Two-electron density-matrix bounds for thiophosgene (CSCl₂), (12e, 10o)

The model geometry is planar C2v, with these bond lengths in Å: each C–Cl 1.73; C–S 1.60. Angle: Cl1–C–Cl2 111°. H is the Coulomb Hamiltonian of 12 electrons in the 10 natural orbitals of a ¹A₁ CASSCF/def2-SVP solution, with 22 inner orbitals (10 a₁, 2 a₂, 2 b₁, 8 b₂) kept full. This finite model is defined by its integrals in double precision, and its lower bounds say nothing about the continuum.

Orbitals (C2v labels; main atomic weights):
1 (a₁): on S; S 3s 87%
2 (b₁): π(C–Cl); Cl 3p 91%
3 (a₁): σ(C–S); C 2s 42%, S 3p 37%
4 (b₂): σ(C–Cl); Cl 3p 60%, C 2p 39%
5 (a₁): σ(C–Cl, C–S); Cl 3p 41%, C 2p 39%
6 (b₁): π(C–S); S 3p 58%, C 2p 40%
7 (b₁): π*(C–S); C 2p 51%, S 3p 40%
8 (a₁): σ*(C–Cl, C–S); C 2s 42%, Cl 3p 37%
9 (b₂): σ*(C–Cl); C 2p 48%, Cl 3p 34%
10 (a₁): σ*(C–S); C 2p 38%, S 3p 34%

The determinant Φ with occupations |2222220000⟩ lies at −1353.8994 hartree. E is H's lowest singlet eigenvalue, in millihartree (mEh) from there, and −E will be called the correlation energy. How closely does each positivity condition bound E, and what does it forbid?

Energy bounds are rounded outwards (lower ones down, upper ones up). The gaps and percentages that follow come from the printed numbers, and are rounded down where marked ≥.

⟨H⟩ is linear in the one- and two-electron density matrices (the moments), so its minimum under conditions that every state obeys is a lower bound, here certified in interval arithmetic. The minimizing moments are called the optimum. With annihilators a, occupations n = a†a and their total N, ⟨B†B⟩ ≥ 0 for any linear combination B of monomials aa (D), a†a† (Q) or a†a (G). For aaa (T1) or a†aa (T2), the three-electron terms cancel in ⟨B†B + BB†⟩ ≥ 0. The moments are spin-invariant, and obey the sum rules ⟨X(N − 12)⟩ = ⟨XS_z⟩ = 0 for X = 1 or a†a. So the 12 electrons form 21 singlet and 45 triplet pairs, and the 8 holes 10 and 18. The 821 distinct moments fill blocks of these sizes.
operators | A₁ | A₂ | B₁ | B₂
D, Q, spin 0 | 24 | 6 | 15 | 10
D, Q, spin 1 | 14 | 6 | 15 | 10
G, spin 0 | 38 | 12 | 30 | 20
G, spin 1 | 38 | 12 | 30 | 20
T1, spin 1/2 | 105 | 60 | 95 | 70
T1, spin 3/2 | 30 | 30 | 34 | 26
T2, spin 1/2 | 320 | 180 | 288 | 212
T2, spin 3/2 | 135 | 90 | 129 | 96

H couples Φ by V = 126 mEh to a function with occupations |2222202000⟩ that lies Δ = 565 above it, so those two alone reach about Δ/2 − √(V² + Δ²/4) = −27. Full CI (3,644 ¹A₁ functions) gives a state Ψ with the leading weights |2222220000⟩ 0.917, |2222202000⟩ 0.028, |2212211100⟩ 0.0054, |2222111001⟩ 0.0053, |2221120110⟩ 0.0048, |2220220020⟩ 0.0037 and occupations 1.997, 1.995, 1.975, 1.971, 1.970, 1.921, 0.087, 0.033, 0.026, 0.026. Ψ proves E ≤ −116.548 and is numerically exact, so a lower bound's gap to that is its own slack. Among cheaper upper bounds, CISD (104 functions) gives −107.8, CISDT (487 functions) gives −109.5 and CISDTQ (1,457 functions) gives −116.17.

In the ladder, Pauli caps each spin orbital at one electron. An eigenvalue is the least value of a condition's mean square over B with coefficients of norm 1, and the last column has those below −10⁻⁵ of the next two conditions, at each optimum.
conditions | E ≥ | gap | gap over −E | seconds | eigenvalues
D | −9201 | 9084.452 | 7795% | 0.3 | Q −4.9, G −29
D+Pauli | −6421 | 6304.452 | 5409% | 0.3 | Q −1.0, G −10
DQ | −767 | 650.452 | 558% | 0.3 | G −1.9, T1 −0.30
DG | −145.0 | 28.452 | 24% | 0.4 | Q −0.052, T1 −0.042
DQG | −132.78 | 16.232 | 14% | 0.5 | T1 −0.0087, T2 −0.014
DQG+T1 | −123.56 | 7.012 | 6.0% | 1.1 | T2 −0.0034
DQG+T2 | −117.165 | 0.617 | 0.53% | 8.7 | –
DQG+T1+T2 | −117.165 | 0.617 | 0.53% | 9.7 | –

D alone lets orbital 1 [on S] hold 5.82 electrons, and Pauli closes 31% of the D gap.

The D+Pauli optimum violates Q, for example on orbital 2 [π(C–Cl)]. For B = a†₂↑a†₂↓, B†B = (1−n₂↑)(1−n₂↓) = 1 − n₂↑ − n₂↓ + n₂↑n₂↓ has the rounded mean 0.000 in Ψ, but −0.987 in that optimum. In all, Q closes 90% of the D+Pauli gap. Imposing this inequality alone gives E ≥ −6216, or 3.6% of the gain from Q.

The DQ optimum violates G, for example on orbitals 8 [σ*(C–Cl, C–S)] and 9 [σ*(C–Cl)]. Take B₁ = a†₈↑a₉↑ and B₂ = a†₉↓a₈↓.
rounded mean of | Ψ | DQ
B₁†B₁ = (1−n₈↑)n₉↑ = n₉↑ − n₈↑n₉↑ | 0.012 | −0.003
B₂†B₂ = n₈↓(1−n₉↓) = n₈↓ − n₈↓n₉↓ | 0.016 | −0.007
B₁†B₂ = a†₉↑a₈↑a†₉↓a₈↓ = a†₉↑a†₉↓a₈↓a₈↑ | 0.004 | −0.102
The last column's −0.007 for B₂ is already impossible, and the cross term makes it worse. For B = B₁ + B₂, ⟨B†B⟩ = −0.003 − 0.007 − 2×0.102 = −0.214, against 0.036 in Ψ. In all, G closes 98% of the DQ gap. Imposing this 2×2 block alone gives E ≥ −764, or 0.5% of the gain from G. All of G on these 2 orbitals gives E ≥ −763, or 0.6% of that gain.

The DG optimum violates Q, for example on orbitals 4 [σ(C–Cl)], 6 [π(C–S)] and 7 [π*(C–S)]. Take B₁ = a†₇↑a†₇↓, B₂ = a†₆↑a†₆↓ and B₃ = a†₄↑a†₄↓.
rounded mean of | Ψ | DG
B₁†B₁ = (1−n₇↑)(1−n₇↓) = 1 − n₇↑ − n₇↓ + n₇↑n₇↓ | 0.946 | 0.938
B₂†B₂ = (1−n₆↑)(1−n₆↓) = 1 − n₆↑ − n₆↓ + n₆↑n₆↓ | 0.030 | 0.036
B₃†B₃ = (1−n₄↑)(1−n₄↓) = 1 − n₄↑ − n₄↓ + n₄↑n₄↓ | 0.006 | 0.007
B₁†B₂ = a₇↓a₇↑a†₆↑a†₆↓ = a†₆↑a†₆↓a₇↓a₇↑ | −0.167 | −0.180
B₁†B₃ = a₇↓a₇↑a†₄↑a†₄↓ = a†₄↑a†₄↓a₇↓a₇↑ | −0.003 | −0.020
B₂†B₃ = a₆↓a₆↑a†₄↑a†₄↓ = a†₄↑a†₄↓a₆↓a₆↑ | 0.001 | −0.020
For B = B₁ + 3B₂ + 3B₃, the last column gives ⟨B†B⟩ = 0.938 + 9×0.036 + 9×0.007 − 6×0.180 − 6×0.020 − 18×0.020 = −0.235, against 0.268 in Ψ. In all, Q closes 43% of the DG gap. Imposing this 3×3 block alone gains next to nothing. All of Q on these 3 orbitals gains next to nothing.

The DQG optimum violates T1, for example on orbitals 3 [σ(C–S)], 6 [π(C–S)], 7 [π*(C–S)], 8 [σ*(C–Cl, C–S)] and 9 [σ*(C–Cl)]. Take B₁ = a₉↓a₈↑a₆↑ and B₂ = a₉↓a₇↑a₃↑ (braces are anticommutators).
rounded mean of | Ψ | DQG
{B₁†, B₁} = n₆↑n₈↑n₉↓ + (1−n₆↑)(1−n₈↑)(1−n₉↓) = 1 − n₆↑ − n₈↑ − n₉↓ + n₆↑n₈↑ + n₆↑n₉↓ + n₈↑n₉↓ | 0.0401 | 0.0467
{B₂†, B₂} = n₃↑n₇↑n₉↓ + (1−n₃↑)(1−n₇↑)(1−n₉↓) | 0.0094 | 0.0016
{B₁†, B₂} = [n₉↓ + (1−n₉↓)]a†₆↑a†₈↑a₇↑a₃↑ = a†₆↑a†₈↑a₇↑a₃↑ | 0.0116 | 0.0144
In the last column the cross term's size exceeds the Cauchy–Schwarz limit √(0.0467×0.0016) = 0.0086. For B = B₁ − 3B₂, ⟨B†B + BB†⟩ = 0.0467 + 9×0.0016 − 6×0.0144 = −0.0253, against 0.0551 in Ψ. In all, T1 closes 57% of the DQG gap. Imposing this 2×2 block alone gives E ≥ −132.69, or 1.0% of the gain from T1. All of T1 on these 5 orbitals gives E ≥ −132.62, or 1.7% of that gain.

The DQG optimum violates T2, for example on orbitals 3 [σ(C–S)], 6 [π(C–S)] and 9 [σ*(C–Cl)]. Take B₁ = a†₃↓a₉↓a₆↑ and B₂ = a†₆↓a₉↓a₃↑.
rounded mean of | Ψ | DQG
{B₁†, B₁} = (1−n₃↓)n₆↑n₉↓ + n₃↓(1−n₆↑)(1−n₉↓) = n₃↓ − n₃↓n₆↑ − n₃↓n₉↓ + n₆↑n₉↓ | 0.0353 | 0.0450
{B₂†, B₂} = n₃↑(1−n₆↓)n₉↓ + (1−n₃↑)n₆↓(1−n₉↓) | 0.0076 | 0.0006
{B₁†, B₂} = −[n₉↓ + (1−n₉↓)]a†₆↑a†₆↓a₃↓a₃↑ = −a†₆↑a†₆↓a₃↓a₃↑ | −0.0067 | −0.0112
In the last column the cross term's size exceeds the Cauchy–Schwarz limit √(0.0450×0.0006) = 0.0052. For B = B₁ + 3B₂, ⟨B†B + BB†⟩ = 0.0450 + 9×0.0006 − 6×0.0112 = −0.0168, against 0.0635 in Ψ. In all, T2 closes 96% of the DQG gap. Imposing this 2×2 block alone gives E ≥ −132.75, or 0.2% of the gain from T2. All of T2 on these 3 orbitals gives E ≥ −132.71, or 0.4% of that gain.

The DQG+T1 optimum violates T2, for example on orbitals 1 [on S] and 7 [π*(C–S)]. For B = a†₁↓a₇↑a₁↑, {B†, B} = n₁↑(1−n₁↓)n₇↑ + (1−n₁↑)n₁↓(1−n₇↑) = n₁↓ − n₁↑n₁↓ + n₁↑n₇↑ − n₁↓n₇↑ has the mean 0.00034 in Ψ, but −0.00020 in that optimum. In all, T2 closes 91% of the DQG+T1 gap. Imposing this inequality alone gains next to nothing. All of T2 on these 2 orbitals gains next to nothing.

The optima's moments, here and above, are uncertified. In this selection, n with no arrow counts both spins, and S is an orbital's spin.
rounded mean of | Ψ | DQG+T1+T2 | DQG+T1 | DQG | DQ
n₁ | 1.997 | 1.997 | 1.995 | 1.995 | 1.963
n₂ | 1.995 | 1.994 | 1.991 | 1.992 | 1.927
n₃ | 1.975 | 1.974 | 1.973 | 1.967 | 1.699
n₄ | 1.971 | 1.971 | 1.968 | 1.967 | 1.700
n₅ | 1.970 | 1.969 | 1.967 | 1.966 | 1.707
n₆ | 1.921 | 1.920 | 1.915 | 1.909 | 1.695
n₇ | 0.087 | 0.087 | 0.094 | 0.102 | 0.378
n₈ | 0.033 | 0.033 | 0.039 | 0.039 | 0.307
n₉ | 0.026 | 0.027 | 0.029 | 0.033 | 0.313
n₁₀ | 0.026 | 0.026 | 0.029 | 0.031 | 0.311
a†₇↑a†₇↓a₆↓a₆↑ | −0.167 | −0.167 | −0.168 | −0.176 | −0.378
a†₉↑a†₉↓a₄↓a₄↑ | −0.064 | −0.064 | −0.065 | −0.070 | −0.348
a†₈↑a†₈↓a₅↓a₅↑ | −0.045 | −0.045 | −0.049 | −0.051 | 0.037
S₆·S₇ | −0.009 | −0.009 | −0.008 | −0.007 | −0.005
S₄·S₉ | −0.007 | −0.007 | −0.007 | −0.006 | −0.019

So −117.165 ≤ E ≤ −116.548. CISD provably holds at least 107.8/132.78 ≥ 81.1% of the correlation energy by DQG, and 107.8/117.165 ≥ 92.0% by DQG+T1+T2.